Six particles with a power-law potential: the lowest level of each permutation symmetry

Six particles of equal mass move in the three-dimensional continuum at zero total momentum, with H = Σpᵢ²/2m + Σv(rᵢⱼ) over 15 pairs and v(r) = r⁴. Units are ħ = m = 1. Functions of their positions are sorted by Young diagrams, from the symmetric [6] to the antisymmetric [1,1,1,1,1,1]. Bound the bottom E of the spectrum for each diagram. Which orderings follow?

Bounds and ranges are rounded outwards (lower ends down, upper ends up). Gaps come from the printed numbers.

Pairs. At zero total momentum H is the sum over pairs of ap² + v with a = 2/6 (Hall–Post), so an even pair is above that operator's lowest even level, and an odd pair above its lowest odd one. These are at least 1.826 and 3.417. On average, even pairs outnumber odd ones by the diagram's content, Σ(column − row).
Stars. H is also half the sum, over each choice of a central particle, of the others moving independently around it in ap² + v with a = 1/5 (Lévy-Leblond). They must fill its levels as if each column of the diagram were one kind of fermion. Let Fₙ be the sum of the lowest n states; labels such as 1p count the levels within a partial wave. A column of length n then contributes [(6 − n)Fₙ + nFₙ₋₁]/2. The lowest states are at or above 1.299 (1s), 2.431 (1p ×3) and 3.708 (1d ×5).
diagram | content | even, odd pairs | pairs: E ≥
[6] | 15 | 15, 0 | 27.39
[5,1] | 9 | 12, 3 | 32.16
[4,2] | 5 | 10, 5 | 35.34
[4,1,1] | 3 | 9, 6 | 36.93
[3,3] | 3 | 9, 6 | 36.93
[3,2,1] | 0 | 7.5, 7.5 | 39.32
[3,1,1,1] | −3 | 6, 9 | 41.70
[2,2,2] | −3 | 6, 9 | 41.70
[2,2,1,1] | −5 | 5, 10 | 43.30
[2,1,1,1,1] | −9 | 3, 12 | 46.48
[1,1,1,1,1,1] | −15 | 0, 15 | 51.25
Stars beat pairs for none of these; for [1,1,1,1,1,1] they give 3 F₅ ≥ 36.90.

Upper bounds come from one determinant for each column, a product that has exactly that symmetry because the columns fill nested sets of oscillator orbitals, the lowest being exp(−r²/2s), filled in the order x, y, z, xx, xy, xz, yy, …. With Q quanta, their internal kinetic energy is (Q + 7.5)/2s, and their potential energy is a sum of Talmi integrals Iₖ, the means of v in the densities r²ᵏ exp(−r²/2s). As v is convex in r², any tangent α + λr² lies below it, and that solvable problem bounds E from the same side (envelope theory). The gap to the best lower bound is relative to the trial state's kinetic energy.
diagram | Q | ⟨V⟩ | s | E ≤ | envelope: E ≥ | gap
[6] | 0 | 15I₀ | 0.203 | 27.75 | 23.40 | 1.9%
[5,1] | 1 | 12I₀ + 3I₁ | 0.195 | 32.64 | 27.65 | 2.2%
[4,2] | 2 | (39/4)I₀ + (9/2)I₁ + (3/4)I₂ | 0.189 | 37.68 | 32.07 | 9.3%
[4,1,1] | 2 | 9I₀ + 6I₁ | 0.19 | 37.46 | 32.07 | 2.1%
[3,3] | 3 | (33/4)I₀ + (9/2)I₁ + (9/4)I₂ | 0.184 | 42.86 | 36.64 | 21%
[3,2,1] | 3 | 7I₀ + 7I₁ + I₂ | 0.185 | 42.52 | 36.64 | 11%
[3,1,1,1] | 3 | 6I₀ + 9I₁ | 0.186 | 42.24 | 36.64 | 1.9%
[2,2,2] | 4 | 5I₀ + 8I₁ + 2I₂ | 0.181 | 47.53 | 41.37 | 18%
[2,2,1,1] | 4 | (17/4)I₀ + (19/2)I₁ + (5/4)I₂ | 0.182 | 47.33 | 41.37 | 13%
[2,1,1,1,1] | 5 | (23/8)I₀ + (95/8)I₁ − (19/8)I₂ + (21/8)I₃ | 0.176 | 53.14 | 46.24 | 19%
[1,1,1,1,1,1] | 7 | (29/2)I₁ − 5I₂ + (11/2)I₃ | 0.17 | 63.95 | 56.36 | 18%

What follows. The bounds order 43 of the 55 pairs of diagrams, through chains of these steps: [6] is below [5,1]; [5,1] is below [4,2], [4,1,1] and [3,3]; [4,2] and [4,1,1] are below [3,2,1], [3,1,1,1] and [2,2,2]; [3,3], [3,2,1] and [3,1,1,1] are below [2,2,1,1] and [2,1,1,1,1]; [2,2,2], [2,2,1,1] and [2,1,1,1,1] are below [1,1,1,1,1,1]. The step from [6] to [5,1] costs between 4.41 and 5.25.